Counting the levels of a sum of two powers

In the continuum in three dimensions, H = −∇² + V(r) (ħ = 1, mass ½), with V(r) = r^(1/3) − 1/r. For E = 2.5, 2.3 and 2, limit the number N(ℓ) of levels below E with angular momentum ℓ, and the total Σ(2ℓ + 1)N(ℓ).

Limits and their constants are rounded outwards to the digits shown (lower ones down, upper ones up), before being turned into whole counts. The tables' limits and the percentages come from the printed numbers.

In t = ln r, N(ℓ) counts the levels of −d²/dt² − q below −λ², where λ = ℓ + ½ and q = r²(E − V). At E = 2.5, q = r + 2.5r² − r^(7/3), which peaks at r ≈ 10 and vanishes at 16.8. As q ≤ 44.72 ≤ 7.5², only ℓ ≤ 6 can count (Hardy). Each nodal interval needs its own share of ∫q₊^p dt, where q₊ = max(q, 0) (Bargmann for p = 1, otherwise Glaser–Martin–Grosse–Thirring):
∫q₊ dt ≈ 59.803, times 1/2, gives N ≤ 29.91/λ
∫q₊² dt ≈ 1787.5, times 3/16, gives N ≤ 335.2/λ³
∫q₊⁴ dt ≈ 2461200, times 945/8192, gives N ≤ 284000/λ⁷
∫√q₊ dt ≈ 14.325, times 2/π, gives N ≤ 9.12, as V is monotonic (Calogero–Cohn)
Solvable wells in t, with y ∝ r^b, give both limits. Morse's c + A(2y − y²) has ⌈(√A − √(λ² − c))/|b| − ½⌉ levels. Pöschl and Teller's c + Ay/(1 + y)² has ⌈(√(A + b²/4) − 2√(λ² − c))/b − ½⌉ levels. A negative count means none. Interval arithmetic proves:
(a) Aimed at ℓ = 0, y = (r/10)^(3/2) allows q ≥ −0.08 + 41(2y − y²), so N ≥ ⌈3.768 − 2√(λ² + 0.08)/3⌉.
(b) Aimed at ℓ = 4, y = (r/9.2)⁴ allows q ≤ 13.91 + 152y/(1 + y)², so N ≤ ⌈2.623 − √(λ² − 13.91)/2⌉ for λ² > 13.91.
(c) Aimed at ℓ = 0, y = r/9.6 allows q ≤ 46(2y − y²), so N ≤ ⌈6.283 − λ⌉.
The table has the three integral limits that depend on λ, which are to be rounded down, and the lettered ones, which are to be rounded up. Then come the range that all the limits prove, Calogero and Cohn's included, and the true N from a validated node count.
ℓ | p=1 | p=2 | p=4 | (a) | (b) | (c) | proved | N
0 | 59.9 | 2690 | 36400000 | 3.38 | none | 5.79 | 4–6 | 4
1 | 19.94 | 99.4 | 16700 | 2.75 | none | 4.79 | 3–5 | 3
2 | 11.97 | 21.5 | 466 | 2.09 | none | 3.79 | 3–4 | 3
3 | 8.55 | 7.82 | 44.2 | 1.42 | none | 2.79 | 2–3 | 2
4 | 6.65 | 3.68 | 7.61 | 0.76 | 1.37 | 1.79 | 1–2 | 1
5 | 5.44 | 2.02 | 1.87 | 0.09 | 0.61 | 0.79 | 1 | 1
6 | 4.61 | 1.23 | 0.58 | −0.57 | −0.03 | −0.21 | 0 | 0
The total, 62, is bracketed by 4 + 9 + 15 + 14 + 9 + 11 = 62 and 6 + 15 + 20 + 21 + 18 + 11 = 91. For ℓ ≤ 6, Bargmann alone allows 388, and all the integrals 168. Numerically, as λ rises from ½, N drops at λ ≈ 1.43, 2.94, 4.45 and 5.95. These have Σλ ≈ 14.77 and Σλ³ ≈ 327.1, which are 49% and 98% of their Lieb–Thirring limits, 29.91 and 335.2.

At E = 2.3, q = r + 2.3r² − r^(7/3), which peaks at r ≈ 8.3 and vanishes at 13.4. As q ≤ 27.27 ≤ 5.5², only ℓ ≤ 4 can count. The integrals are about 37.112, 673.93, 344585 and 11.458, so N ≤ 18.56/λ, 126.4/λ³, 39760/λ⁷ and 7.30.
(a) Aimed at ℓ = 0, y = (r/8.3)^(3/2) allows q ≥ 27(2y − y²), so N ≥ ⌈2.964 − 2λ/3⌉.
(b) Aimed at ℓ = 3, y = (r/7.3)⁴ allows q ≤ 8.73 + 92y/(1 + y)², so N ≤ ⌈1.950 − √(λ² − 8.73)/2⌉ for λ² > 8.73.
(c) Aimed at ℓ = 0, y = r/7.6 allows q ≤ 28(2y − y²), so N ≤ ⌈4.792 − λ⌉.
ℓ | p=1 | p=2 | p=4 | (a) | (b) | (c) | proved | N
0 | 37.2 | 1020 | 5090000 | 2.63 | none | 4.30 | 3–5 | 3
1 | 12.4 | 37.5 | 2330 | 1.96 | none | 3.30 | 2–4 | 3
2 | 7.43 | 8.09 | 65.2 | 1.29 | none | 2.30 | 2–3 | 2
3 | 5.31 | 2.95 | 6.18 | 0.63 | 1.02 | 1.30 | 1–2 | 1
4 | 4.13 | 1.39 | 1.07 | −0.04 | 0.26 | 0.30 | 0–1 | 0
The total, 29, is bracketed by 3 + 6 + 10 + 7 = 26 and 5 + 12 + 15 + 14 + 9 = 55.

At E = 2, q = r + 2r² − r^(7/3), which peaks at r ≈ 5.7 and vanishes at 9.35. As q ≤ 12.65 ≤ 4.5², only ℓ ≤ 3 can count. The integrals are about 17.841, 149.23, 16357 and 8.1616, so N ≤ 8.921/λ, 27.99/λ³, 1887/λ⁷ and 5.20.
(a) Aimed at ℓ = 0, y = (r/5.7)^(3/2) allows q ≥ 12(2y − y²), so N ≥ ⌈1.809 − 2λ/3⌉.
(b) Aimed at ℓ = 2, y = (r/5.3)³ allows q ≤ 3.22 + 39.2y/(1 + y)², so N ≤ ⌈1.647 − 2√(λ² − 3.22)/3⌉ for λ² > 3.22.
(c) Aimed at ℓ = 0, y = r/5.3 allows q ≤ 13(2y − y²), so N ≤ ⌈3.106 − λ⌉.
ℓ | p=1 | p=2 | p=4 | (a) | (b) | (c) | proved | N
0 | 17.9 | 224 | 242000 | 1.47 | none | 2.61 | 2–3 | 2
1 | 5.95 | 8.30 | 111 | 0.80 | none | 1.61 | 1–2 | 1
2 | 3.57 | 1.80 | 3.10 | 0.14 | 0.49 | 0.61 | 1 | 1
3 | 2.55 | 0.66 | 0.30 | −0.53 | −0.35 | −0.39 | 0 | 0
The total, 10, is bracketed by 2 + 3 + 5 = 10 and 3 + 6 + 5 = 14.